Josephson array at offset charge 1/2 on the nbo net: moment bootstrap

On the infinite nbo net (the face and edge centres of a cubic lattice, with square-planar bonds), each site has a phase θ and an integer charge n = −i∂/∂θ. A site has 4 neighbours. With ν = n − 1/2 and θ_ij = θ_i − θ_j,
H = ½ Σ ν_i² − 0.1 Σ_⟨ij⟩ cos θ_ij.
Bound the ground-state energy per site, e.

Bounds and proved ranges are rounded outwards (lower ends down, upper ends up). Gaps come from the rounded bounds.

A first lower bound is an uncertainty relation. Let C + iS = 0.1 Σ_j exp i(θ − θ_j) around a site, so that C² + S² ≤ 0.16. For A = ν − i(3/4)S, A†A ≥ 0 reads ν² ≥ ¾C − (9/16)S². A site's energy is at least ½ν² − ½C ≥ (9/32)C² − (1/8)C − 0.045, so e ≥ −53/900. Using instead ν² ≥ 1/4 and C ≤ 0.4 gives −0.075.

Trial states give the upper bounds 0.0643 from a mean-field product with ⟨n⟩ = 0.50 and |⟨exp iθ⟩| = 0.60; 0.0623 from a product of clusters of 4 sites.

The bootstrap works with the moments of a large periodic lattice's ground state, which stays a ground state when averaged over the space group, complex conjugation, the global phase and (θ, ν) → (−θ, −ν). Let 1 be a neighbour of site 0, with a prime for another such neighbour, and average over the choices. Products are Weyl-ordered. Then
e = ½⟨ν²⟩ − 0.2⟨cos(θ₀ − θ₁)⟩.
Minimizing this under constraints that the ground state obeys gives a lower bound. For any operators O, the matrix ⟨O†O′⟩ is positive (positivity), and ⟨[H, O]⟩ = 0 (stationarity). As no O can lower the energy, the matrix G(O, O′) = ½⟨O†[H, O′] + O′†[H, O]⟩ is positive too (stability). For example,
⟨[H, ν₀ exp i(θ₀ − θ₁)]⟩ = −0.05 − 0.15⟨cos(θ₁ − θ₁′)⟩ − ⟨ν₀ν₁ cos(θ₀ − θ₁)⟩ + ⟨ν₀² cos(θ₀ − θ₁)⟩ + 0.05⟨cos(2θ₀ − 2θ₁)⟩ + 0.15⟨cos(2θ₀ − θ₁ − θ₁′)⟩ = 0
G(ν, ν) = 0.2⟨cos(θ₀ − θ₁)⟩
G(exp(iθ), exp(iθ)) = 1/2
G(ν exp(iθ), ν exp(iθ)) = 1/8 + (3/2)⟨ν²⟩ + 0.2⟨cos(θ₀ − θ₁)⟩
G(exp(iθ), ν exp(iθ)) = 1/4 + ⟨ν²⟩

The first rung is positivity for the operators 1, ν₀, and ν_j and exp ±iθ_0j for the 4 neighbours j of site 0. Later rungs add stationarity and stability, which grow with the moments in use, and these groups of operators (not counting any that the first rung has):
phases (17 operators): exp iθ within two steps
far (36 operators): ν and exp iθ_ij on bonds with an end within one step
two-step (36 operators): exp iθ_ik for two-step paths ijk that contain site 0
doubles (44 operators): exp 2iθ_ij on bonds at site 0, and exp ±i(θ_ji + θ_jk) for paths ijk that contain site 0
kicks (26 operators): exp iθ_i times 1, ν_i, ν_j or exp iθ_ij on the same bonds
currents (16 operators): ν_i exp ±iθ_ij there
integers: ⟨O†N(N − 1)O′⟩ is positive for phase factors O, as N = n₀ or n₀ + n_j is a whole number
Each dual certificate is checked in interval arithmetic. Its residual is controlled by a priori bounds from ⟨ν²⟩ ≤ 0.66, which holds because e is at most the energy of n = 0.

Each row keeps the earlier constraints. Where there was a choice, the first column shows the gap that each candidate would leave, and the best was taken. Gaps to 0.0623 are relative to the best trial state's gain over the state n = 0, which is 1/8 − 0.0623 = 0.0627.
gap if added | added | moments | largest matrix | e ≥ | gap | seconds (other candidates excluded)
– | first rung | 10 | 14 | −0.0423 | 167% | 0.01
phases 167%, far 161%, two-step 146%, doubles 142%, kicks 128%, currents 128%, integers 98%, stationarity 167%, stability 167% | integers | 42 | 14 | 0.0009 | 98% | 0.02
phases 98%, far 91%, two-step 83%, doubles 75%, kicks 44%, currents 44%, stationarity 97%, stability 98% | currents | 48 | 30 | 0.0350 | 44% | 0.02
phases 37%, far 35%, two-step 27%, doubles 38%, kicks 37%, stationarity 44%, stability 42% | two-step | 155 | 66 | 0.0452 | 27% | 0.08
phases 27%, far 26%, doubles 27%, kicks 27%, stationarity 27%, stability 27% | far | 217 | 102 | 0.0459 | 26% | 0.2
phases 26%, doubles 25%, kicks 26%, stationarity 25%, stability 26% | doubles | 353 | 146 | 0.0465 | 25% | 0.6
phases 25%, kicks 25%, stationarity 24%, stability 24% | stationarity | 353 | 146 | 0.0473 | 24% | 0.7
phases 24%, kicks 24%, stability 23% | stability | 480 | 146 | 0.0476 | 23% | 1
phases 23%, kicks 23% | phases | 480 | 146 | 0.0476 | 23% | 1
– | kicks | 495 | 146 | 0.0476 | 23% | 1
The last rung has 46 stationarity equations. Its gap is 119% without integers, 28% without currents, 26% without far, 25% without two-step, 25% without doubles, 24% without stability, 24% without stationarity and still 23% without kicks or without phases.

Some optimal moments of the first and last rungs follow. They are uncertified, and quantities at an optimum use their unrounded values. Extremizing a moment on the last rung, with the energy held below the best trial state's, proves a range for it. A dash marks a first-rung moment that isn't in e.
moment | first rung | last rung | proved range
⟨ν²⟩ | 0.064 | 0.266 | 0.254 to 0.313
⟨cos(θ₀ − θ₁)⟩ | 0.37 | 0.43 | 0.32 to 0.47
⟨ν₀ν₁⟩ | – | −0.04 | −0.14 to 0.08
⟨cos(2θ₀ − 2θ₁)⟩ | – | 0.01 | −0.04 to 0.08
At the last optimum, G(exp(iθ), ν exp(iθ))² ≤ G(exp(iθ), exp(iθ)) G(ν exp(iθ), ν exp(iθ)) reads 0.516² ≤ 0.500 × 0.610. In all, 0.0476 ≤ e ≤ 0.0623.

With integers, currents, two-step, far and doubles added, at other Josephson couplings:
factor | e ≥ | trial state's e | ⟨ν²⟩
1/4 | 0.1072 | 0.1115 | 0.249 to 0.267
1/2 | 0.0882 | 0.0965 | 0.249 to 0.290
2 | −0.051 | −0.021 | 0.25 to 0.47
4 | −0.279 | −0.231 | 0.28 to 0.72